Band bottom of a body-centred tetragonal array of antidots with space group I422

A particle in the infinite continuum has H = −∇²/(4π²) + V. The cell is spanned by perpendicular vectors of lengths 1, 1 and 1.5, with the extra translation (1/2, 1/2, 1/2). With centres in fractional coordinates, V = 1 in cubes of side 0.24 (parallel to the axes) centred at (0.15, 1/4, 5/8), (0.15, 3/4, 3/8), (1/4, 0.15, 3/8), (1/4, 0.35, 7/8), (1/4, 0.65, 1/8), (1/4, 0.85, 5/8), (0.35, 1/4, 1/8) and (0.35, 3/4, 7/8); and V = 0 elsewhere. Bound its least energy E₀.

Bounds are rounded outwards (lower ones down, upper ones up), and each term in a sum's upper bound is rounded up. Percentage widths come from the printed numbers.

The cubes fill f = 16×0.24³/1.5 ≈ 0.147456 of the cell. So ⟨V⟩ ≈ 0.147456, its variance is σ² ≈ 0.1257, and 0 ≤ E₀ ≤ 0.1475. Wave vectors are listed in the reciprocal basis, so exp(2πi G·r) is periodic for integers G = (h, j, l) with h + j + l even, and |G|² = h² + j² + (4/9)l². The ground state is periodic, and every wave but the constant has kinetic energy t = |G|² ≥ 13/9. Temple's bound is ⟨V⟩ − σ²/(13/9 − ⟨V⟩) ≥ 0.0505. Capping all those t at 13/9 lowers H to 13/9 + V minus 13/9 times the projector on the constant. So E is a lower bound if 13/9 + V − E is positive, with harmonic mean at least 13/9. At E = 0.0904 that mean is 1/(0.147456/(13/9 + 0.9096) + 0.852544/(13/9 − 0.0904)) ≈ 1.44453.

The Fourier coefficients are V(G) = V f F S, where F is the product of sin x/x at x = π × side × each Cartesian component of G, and S is the mean of exp(−2πi G·r) over the centres. Let w sum |V(G)|² over a set of equivalent G, so that by Parseval the w total σ². Among the first shells, it vanishes for (0, 0, 2), (1, 1, 0), (1, 1, 2) and (2, 0, 2). Off the constant, H ≥ t, so by the Schur complement any E below 13/9 with Σ w/(t − E) ≤ ⟨V⟩ − E is a lower bound. Try E = 0.123, with F and w calculated from unrounded values:

G | count | t | F | S | w | w/(t − 0.123) ≤
(1, 0, 1) | 8 | 13/9 | 0.870 | −0.208 | 0.00569 | 0.00431
(2, 0, 0) | 4 | 4 | 0.662 | −0.655 | 0.01632 | 0.00421
(1, 0, 3) | 8 | 5 | 0.601 | 0.208 | 0.00271 | 0.00056
(2, 1, 1) | 16 | 49/9 | 0.576 | 0.208 − 0.336i | 0.01803 | 0.00339

The remaining 0.08295, or 66% of σ², has t ≥ 64/9 and adds at most 0.01188. The total, 0.02435, is under ⟨V⟩ − E ≥ 0.02445, so E₀ ≥ 0.123, which beats 0.0904.

Now keep all waves below t = Λ, and write [g] for a function's matrix in them. Schur's bound subtracts ([V²] − [V]²)/(Λ − E) from [V]. Capping the kinetic energy at Λ replaces [V] by [1/(Λ + V − E)]⁻¹ − Λ + E, since a positive g is at least [1/g]⁻¹. Either way, E is a lower bound if t plus that matrix has no eigenvalue below E.

waves | Λ | Ritz (upper) | Schur | capped | width/(⟨V⟩ − E₀) | time
1 | 13/9 | 0.148 | 0.056 | 0.090 | 378% | 3 ms
15 | 34/9 | 0.144 | 0.112 | 0.117 | 176% | 3 ms
59 | 64/9 | 0.1361 | 0.1258 | 0.1265 | 63% | 10 ms
153 | 121/9 | 0.1329 | 0.1297 | 0.1299 | 20% | 50 ms
379 | 229/9 | 0.1325 | 0.1310 | 0.1311 | 9.1% | 0.6 s
975 | 421/9 | 0.13212 | 0.13159 | 0.13160 | 3.4% | 9.6 s

So 0.13160 ≤ E₀ ≤ 0.13212. The table's percentages take ⟨V⟩ − E₀ as 0.015336. From 153 waves on, the width falls about as Λ^−1.4. The Ritz state has kinetic energy 0.014, and 12% of its weight in the cubes, which fill 15%.

Second-order perturbation theory has Σw/t ≈ 0.00394 + 0.00408 + 0.00054 + 0.00331, plus at most 0.01167. Its energy, in [0.1239, 0.1356], isn't placed on either side of E₀ by these bounds.

At other strengths:

V scaled by | ⟨V⟩ | capped, one wave | E₀ from 379 waves
−1 | −0.1475 | −0.2901 | [−0.1670, −0.1651]
0.25 | 0.0369 | 0.0320 | [0.03577, 0.03587]
1 | 0.1475 | 0.0904 | [0.1311, 0.1325]
4 | 0.5898 | 0.1612 | [0.385, 0.401]